A sum of squares for a cluster–Ising model on an open chain of three sites

Each site has a spin ½ with Pauli matrices X, Y, Z, and a string is a product of these. Enclose the lowest eigenvalue E₀ of
  (a) H = −X₁Z₂ − Z₁X₂Z₃ − Z₂X₃ + 2Z₁Z₂ + 2Z₂Z₃
  (b) H = −X₁Z₂ − Z₁X₂Z₃ − Z₂X₃ − 4X₁X₂ − 4X₂X₃
  (c) H = −3X₁Z₂ − 3Z₁X₂Z₃ − 3Z₂X₃ − 2Z₁Z₂ − 2Z₂Z₃

Bounds are rounded outwards (lower ones down, upper ones up). Unless stated otherwise, percentages come from the rounded numbers as printed.

(a) Giving each term its own lowest eigenvalue, E₀ ≥ −7. The aim is to write the energy as a constant plus squares A†A, whose means cannot be negative. H is unchanged by the site permutation (1 3). Average the ground state over the group that this generates, and write ≃ between operators that then have equal means. Then H ≃ −2X₁Z₂ − Z₁X₂Z₃ + 4Z₁Z₂. In A†A, two strings with real coefficients leave a cross term only if they commute, and a relative factor i reverses that. Take
  A₁ = 5Z₂ + 4Z₃ − 2X₃ − iZ₁Y₂Z₃
    A₁†A₁ = 46 + 40Z₂Z₃ − 20Z₂X₃ − 10Z₁X₂Z₃ + 4Z₁Y₂Y₃ ≃ 46 + 40Z₁Z₂ − 20X₁Z₂ − 10Z₁X₂Z₃ + 4Y₁Y₂Z₃
Let W = A₁†A₁, and compare it with the energy term by term:
operator | coefficient in W | in 10H
X₁Z₂ | −20 | −20
Z₁X₂Z₃ | −10 | −10
Z₁Z₂ | 40 | 40
Y₁Y₂Z₃ | 4 | 0
1 | 46 | 0
So 10H ≃ W − 46 − 4Y₁Y₂Z₃. As ⟨W⟩ ≥ 0 and no string's mean exceeds 1 in size, E₀ ≥ (−46 − 4)/10 = −5.

For an upper bound, take the state (unnormalized, with Z = 1 on ↑):
  |↑↑↑⟩ + 2|↑↑↓⟩ + 6|↑↓↑⟩ − 2|↑↓↓⟩ + 2|↓↑↑⟩ + 6|↓↑↓⟩ − 2|↓↓↑⟩ + |↓↓↓⟩ on sites 1, 2 and 3, with ⟨X₁Z₂⟩ = ⟨Z₂X₃⟩ = 28/45, ⟨Z₁Z₂⟩ = ⟨Z₂Z₃⟩ = −7/9, ⟨Z₁X₂Z₃⟩ = 4/9
This gives ⟨H⟩ = −28/45 − 4/9 − 28/45 + 2·(−7/9) + 2·(−7/9) = −24/5 = −4.8.

Hence −5 ≤ E₀ ≤ −4.8, a gap of 4.2% of the trial energy's depth below the spectrum's mean (at 0). Numerically (uncertified) E₀ ≈ −4.8064, so the lower bound has 97% of the slack.

(b) Term by term, E₀ ≥ −11. Average as before. Then H ≃ −2X₁Z₂ − Z₁X₂Z₃ − 8X₁X₂. Take
  A₁ = 2 − 9X₁Z₂ + 8iY₂ + Y₁Y₂Z₃
    A₁†A₁ = 150 − 36X₁Z₂ + 4Y₁Y₂Z₃ − 144X₁X₂ − 18Z₁X₂Z₃
Let W = A₁†A₁:
operator | in W | in 18H
X₁Z₂ | −36 | −36
Z₁X₂Z₃ | −18 | −18
X₁X₂ | −144 | −144
Y₁Y₂Z₃ | 4 | 0
1 | 150 | 0
So 18H ≃ W − 150 − 4Y₁Y₂Z₃. Thus E₀ ≥ (−150 − 4)/18 = −77/9 ≥ −8.5556.

For an upper bound, take the state:
  |↑↑↑⟩ + 5|↑↑↓⟩ + 5|↑↓↑⟩ − |↑↓↓⟩ + 5|↓↑↑⟩ + |↓↑↓⟩ − |↓↓↑⟩ + 5|↓↓↓⟩ on sites 1, 2 and 3, with ⟨X₁X₂⟩ = ⟨X₂X₃⟩ = 12/13, ⟨X₁Z₂⟩ = ⟨Z₂X₃⟩ = ⟨Z₁X₂Z₃⟩ = 5/13
This gives ⟨H⟩ = −5/13 − 5/13 − 5/13 − 4·(12/13) − 4·(12/13) = −111/13 ≤ −8.5384.

Hence −8.5556 ≤ E₀ ≤ −8.5384, a gap of 0.20% of the trial energy's depth below the spectrum's mean (at 0). Numerically E₀ ≈ −8.5440, so the lower bound has 67% of the slack.

(c) Term by term, E₀ ≥ −13. Average as before. Then H ≃ −6X₁Z₂ − 3Z₁X₂Z₃ − 4Z₁Z₂. Take
  A₁ = 10X₁Z₂ − iX₁Y₂ − 10X₁X₃ − 3X₁Z₃
    A₁†A₁ = 210 − 20X₂ − 200Z₂X₃ − 60Z₂Z₃ ≃ 210 − 20X₂ − 200X₁Z₂ − 60Z₁Z₂
  A₂ = 7Z₂ − 3Z₁ − 7iZ₁Y₂Z₃ − 3Z₁X₂
    A₂†A₂ = 116 − 42Z₁Z₂ − 98Z₁X₂Z₃ + 18X₂ − 42Z₂Z₃ ≃ 116 − 84Z₁Z₂ − 98Z₁X₂Z₃ + 18X₂
Let W = A₁†A₁ + A₂†A₂:
operator | in W | in 36H
X₁Z₂ | −200 | −216
Z₁X₂Z₃ | −98 | −108
Z₁Z₂ | −60 − 84 = −144 | −144
X₂ | −20 + 18 = −2 | 0
1 | 210 + 116 = 326 | 0
So 36H ≃ W − 326 − 16X₁Z₂ − 10Z₁X₂Z₃ + 2X₂. Thus E₀ ≥ (−326 − 16 − 10 − 2)/36 = −59/6 ≥ −9.8334.

For an upper bound, take the state:
  6|↑↑↑⟩ + 4|↑↑↓⟩ + 3|↑↓↑⟩ − 4|↑↓↓⟩ + 4|↓↑↑⟩ + 3|↓↑↓⟩ − 4|↓↓↑⟩ + 6|↓↓↓⟩ on sites 1, 2 and 3, with ⟨X₁Z₂⟩ = ⟨Z₂X₃⟩ = 72/77, ⟨Z₁Z₂⟩ = ⟨Z₂Z₃⟩ = 27/77, ⟨Z₁X₂Z₃⟩ = 68/77
This gives ⟨H⟩ = −3·(72/77) − 3·(68/77) − 3·(72/77) − 2·(27/77) − 2·(27/77) = −744/77 ≤ −9.6623.

Hence −9.8334 ≤ E₀ ≤ −9.6623, a gap of 1.8% of the trial energy's depth below the spectrum's mean (at 0). Numerically E₀ ≈ −9.6648, so the lower bound has 99% of the slack. Of the unrounded lower bound's slack in the ground state, in shares rounded to add up, the squares in turn hold 12%, 21%, and the leftover terms 67%.